Lower bounds from smaller clusters, for charges (+2, +2, −1, −3) of masses (∞, 3, 1.5, 1) in a plane

Four point charges move in a continuous plane, with H = Σ pᵢ²/2mᵢ + Σᵢ<ⱼ qᵢqⱼ/rᵢⱼ and ħ = 1. Particles 1 to 4 have charges +2, +2, −1, −3 and masses ∞, 3, 1.5, 1. E is the bottom of the spectrum. Labels such as 13 name groups of particles. Bound E by splitting H.

Bounds are rounded outwards (lower ones down, upper ones up). Gaps, and percentages of them, come from the printed numbers.

If H is split into pieces, E is at least the sum of their ground energies. An attraction −g/r with kinetic energy νk²/2, where the momentum k is conjugate to the separation, has the ground energy −2g²/ν. An isolated pair has ν = 1/mᵢ + 1/mⱼ:
attracting pairs | g | ν | energy alone
13 | 2 | 2/3 | −12
14 | 6 | 1 | −72
23 | 2 | 1 | −8
24 | 6 | 4/3 | −54

Drop the repulsions (12, 34) and divide each particle's kinetic energy equally among its attractions. Rounded down, the pairs get ν₁₃ = 1/3; ν₁₄ = ν₂₃ = 0.5; ν₂₄ = 2/3, so E ≥ −2[4/(1/3) + 36/0.5 + 4/0.5 + 36/(2/3)] = −292.00. Better, particle 2 gives all to 24; 3 gives 0.5 to 13 and 0.5 to 23; 4 gives 0.67 to 14 and 0.33 to 24. Then ν₁₃ = ν₂₃ = 1/3; ν₁₄ = 0.67; ν₂₄ = 0.6633, and E ≥ −2[2 × 4/(1/3) + 36/0.67 + 36/0.6633] ≥ −264.02.

Any combination Σcₙpₙ with cⱼ − cᵢ = 1 (and c₁ = 0) is conjugate to the separation of i and j. A semidefinite program picks
k₁₃ = 0.078p₂ + p₃ + 0.027p₄, ν₁₃ = 0.407
k₁₄ = 0.288p₂ + 0.068p₃ + p₄, ν₁₄ = 0.77
k₂₃ = −0.261p₂ + 0.739p₃ − 0.07p₄, ν₂₃ = 0.454
k₂₄ = −0.505p₂ − 0.088p₃ + 0.495p₄, ν₂₄ = 0.924
To three decimals, Σνk² is 0.333p₂² + 0.666p₃² + 0.999p₄² + 0.001p₂·p₃ − 0.001p₃·p₄, and twice the kinetic energy is 0.333p₂² + 0.667p₃² + p₄². Unrounded, the latter minus the former is positive semidefinite. So E ≥ −2[4/0.407 + 36/0.77 + 4/0.454 + 36/0.924] ≥ −208.71.

A triple can also keep part of a repulsion. Each takes a positive part of the kinetic form, which fixes its three ν (rounded here, with their shares of the isolated values; the rest of each is spent in triples that lack that pair). Its energy is at least inf (hφ)/φ for its Hamiltonian h and any φ > 0 (Barta). Here log φ is a polynomial of 255 terms in compactified distances, and Bernstein expansions verify the infimum. With optimized shares:
134: potential −2/r₁₃ − 1.2/r₁₄ + 1.77/r₃₄, with ν₁₃ = 0.4256 (64%), ν₁₄ = 0.1690 (17%), ν₃₄ = 0.4154 (25%). Its pair 13 alone would have −18.80, and the triple is above −19.039.
234: potential −2/r₂₃ − 0.78/r₂₄ + 1.23/r₃₄, with ν₂₃ = 0.6290 (63%), ν₂₄ = 0.1550 (12%), ν₃₄ = 0.2070 (12%). Its pair 23 alone would have −12.72, and the triple is above −12.969.
124: potential −4.8/r₁₄ − 5.22/r₂₄ + 4/r₁₂, with ν₁₄ = 0.8267 (83%), ν₂₄ = 1.1264 (84%), ν₁₂ = 0.1666 (50%). Its pair 14 alone would have −55.74, and the triple is above −74.898, by a smaller φ of 107 terms.
No attraction goes to 123. So E ≥ −19.039 − 12.969 − 74.898 ≥ −106.91.

From above, 200 correlated Gaussians give E ≤ −97.77, in ball arithmetic. Relative to that energy:
pieces | E ≥ | gap | seconds
pairs, equal shares | −292.00 | 199% | –
pairs, tuned shares | −264.02 | 170% | –
pairs, mixed momenta | −208.71 | 113% | 0.03
triples | −106.91 | 9.3% | 180
Thus −106.91 ≤ E ≤ −97.77, from the row for triples. Triples close 92% of the gap that pairs leave.

The rest is uncertified. The triples' own trial energies add up to −104.27, so up to about 29% of their gap comes from bounding them, and the rest from the splitting. With the repulsions dropped, the best triples would give about −197. In the Gaussian state the repulsion is 40.8 (12) and 17.5 (34), or 53% of the pairs' gap of 110.94. Each triple's mean in that state exceeds its bound. The last column is the loss, relative to |E|, of the best splitting without that triple and its copies.
triple | mean | excess, over all copies | loss without it
134 | −16.186 | 2.853 | 6.8%
234 | −9.941 | 3.028 | 6.1%
124 | −71.650 | 3.248 | 66%

The relaxations' optimal ⟨1/r⟩, beside the Gaussian state's:
pairs | coupling | pairs' optimum | triples' optimum | Gaussians
12 | +4 | dropped | 9.2 | 10.2
13 | −2 | 19.7 | 11 | 7.17
14 | −6 | 31.2 | 21 | 22.5
23 | −2 | 17.6 | 10 | 6.79
24 | −6 | 26.0 | 15 | 15.2
34 | +3 | dropped | 5.3 | 5.82